The third electron miniband of a nonpolar GaN/AlGaN superlattice with ten layers in 18.4 nm

At zero in-plane momentum, an electron's envelope u(z) has H = −(d/dz) p (d/dz) + V, with p = (38.1/m) meV nm² for a relative mass m. These model layers repeat without end:

layer | material | d (nm) | V (meV) | m
1 | Al0.25Ga0.75N | 0.8 | 400 | 0.23
2 | GaN | 2 | 0 | 0.2
3 | Al0.25Ga0.75N | 1.2 | 400 | 0.23
4 | GaN | 3.5 | 0 | 0.2
5 | Al0.25Ga0.75N | 1.2 | 400 | 0.23
6 | GaN | 2.5 | 0 | 0.2
7 | Al0.25Ga0.75N | 1.2 | 400 | 0.23
8 | GaN | 3.5 | 0 | 0.2
9 | Al0.25Ga0.75N | 0.5 | 400 | 0.23
10 | GaN | 2 | 0 | 0.2

Enclose miniband 3 for all Bloch vectors, in meV.

All bounds are rounded outwards (lower ones down, upper ones up). Widths, gaps and percentages come from the printed bounds.

A free (Neumann) cut lets u jump, so it can only lower the levels. A hard (Dirichlet) one forces u = 0, and can only raise them. Neither leaves any dependence on the Bloch vector. Cutting all ten interfaces leaves boxes with levels V + p(jπ/d)², from j = 0 if free and j = 1 if hard. Here p ≈ 165.652, 190.50, 165.652, 190.50, 165.652, 190.50, 165.652, 190.50, 165.652, 190.50 and pπ²/d² ≈ 2554.6, 470.04, 1135.4, 153.48, 1135.4, 300.83, 1135.4, 153.48, 6539.7, 470.04. Rounded outwards, the free levels start 0, 0, 0, 0 and the hard ones 154, 154, 301, 471.

Cutting through the middles of layers 1, 3, 5, 7 and 9 leaves five wells.

between layers | lowest free levels ≥ | lowest hard levels ≤
1 and 3 | 103.0 | 216.3
3 and 5 | 61.0, 238.5 | 89.6, 358.0
5 and 7 | 90.4 | 146.5, 585.0
7 and 9 | 48.7, 222.3 | 101.0, 404.1
9 and 1 | 80.9, 442.0 | 261.9

Sorted, these put miniband 3 in [80.9, 146.5] and miniband 4 above 90.4, which doesn't separate them.

Each level is certified by a count. A layer's solution with end values u and w gives ⟨H − E⟩ = a(u² + w²) − 2buw, where q = √(|E − V|/p), a = pq cot qd and b = pq/sin qd (hyperbolic if E < V). Adding these forms gives an exact Schur complement, a cyclic matrix in which neighbouring interfaces couple by −b (the last by +b if u is antiperiodic). So the levels below E number Σ ⌊qd/π⌋, over layers with E > V, plus that matrix's negative pivots (Wittrick–Williams).

By Floquet theory the bottom of miniband 3 is the third periodic level. At E = 111.4, with p and q unrounded in the later columns:

layer | E − V | q | qd | a | b
1 | −288.6 | 1.3199 | 1.056 | 278.85 | 173.06
2 | 111.4 | 0.7647 | 1.529 | 6.03 | 145.80
3 | −288.6 | 1.3199 | 1.584 | 237.87 | 93.66
4 | 111.4 | 0.7647 | 2.676 | −290.29 | 324.79
5 | −288.6 | 1.3199 | 1.584 | 237.87 | 93.66
6 | 111.4 | 0.7647 | 1.912 | −51.69 | 154.58
7 | −288.6 | 1.3199 | 1.584 | 237.87 | 93.66
8 | 111.4 | 0.7647 | 2.676 | −290.29 | 324.79
9 | −288.6 | 1.3199 | 0.660 | 378.06 | 308.42
10 | 111.4 | 0.7647 | 1.529 | 6.03 | 145.80

From the interface before layer 1, the diagonal is 284.88, 284.88, 243.90, −52.42, −52.42, 186.18, 186.18, −52.42, 87.77, 384.09 and the corner entry −145.80. These rounded entries have pivots 285, 180, 126, −122, 811, 175, 49.9, −228, 550, 1.7, of the same signs as the exact ones, so the count is 0 + 2 = 2 and the bottom is above 111.4.

The top of miniband 3 is the third antiperiodic level. At E = 115.4:

layer | E − V | q | qd | a | b
1 | −284.6 | 1.3107 | 1.049 | 277.920 | 173.479
2 | 115.4 | 0.7783 | 1.557 | 2.101 | 148.284
3 | −284.6 | 1.3107 | 1.573 | 236.656 | 94.134
4 | 115.4 | 0.7783 | 2.724 | −334.266 | 365.674
5 | −284.6 | 1.3107 | 1.573 | 236.656 | 94.134
6 | 115.4 | 0.7783 | 1.946 | −58.361 | 159.342
7 | −284.6 | 1.3107 | 1.573 | 236.656 | 94.134
8 | 115.4 | 0.7783 | 2.724 | −334.266 | 365.674
9 | −284.6 | 1.3107 | 0.655 | 377.433 | 308.725
10 | 115.4 | 0.7783 | 1.557 | 2.101 | 148.284

From the interface before layer 1, the diagonal is 280.021, 280.021, 238.757, −97.610, −97.610, 178.295, 178.295, −97.610, 43.167, 379.534 and the corner entry 148.284. These rounded entries have pivots 280, 173, 111, −177, 657, 165, 24.2, −463, 332, −1.8, of the same signs as the exact ones, so the count is 0 + 3 = 3 and the top is below 115.4.

Bisecting on the same count gives the levels for each choice of cut:

cut at | bottom ≥ | top ≤ | excess over the last row's width | time
every interface | 0 | 301 | 7618% | –
every barrier | 80.9 | 146.5 | 1582% | 0.4 s
middle of layer 1 only | 111.44 | 116.39 | 27% | 81 ms on average
middle of layer 2 only | 108.28 | 115.77 | 92% | –
middle of layer 3 only | 109.45 | 115.41 | 53% | –
middle of layer 4 only | 71.8 | 123.0 | 1213% | –
middle of layer 5 only | 101.3 | 119.2 | 359% | –
middle of layer 6 only | 110.4 | 122.0 | 197% | –
middle of layer 7 only | 103.4 | 123.2 | 408% | –
middle of layer 8 only | 73.1 | 115.4 | 985% | –
middle of layer 9 only | 92.3 | 120.0 | 610% | –
middle of layer 10 only | 106.9 | 117.5 | 172% | –
no cut | 111.45 | 115.35 | – | 0.1 s

The free cut in layer 9 loses about 19 at the bottom. Adding γu² just after it and subtracting γu² just before it changes nothing in the uncut crystal, but makes the bound 106.93 at γ = 77, 111.44 at γ = 150 and 106.38 at γ = 310 meV nm. These γ are chosen from the uncut crystal's edge state, as about half, once and twice its p(du/dz)/u ≈ 154 there.

With no cut, the bottom is also at most 111.46 and the top at least 115.34, so the width lies in [3.88, 3.90]. Miniband 2 ends in [71.71, 71.72], so the gap below lies in [39.73, 39.75]. Miniband 4 starts in [123.18, 123.19], so the gap above lies in [7.83, 7.85].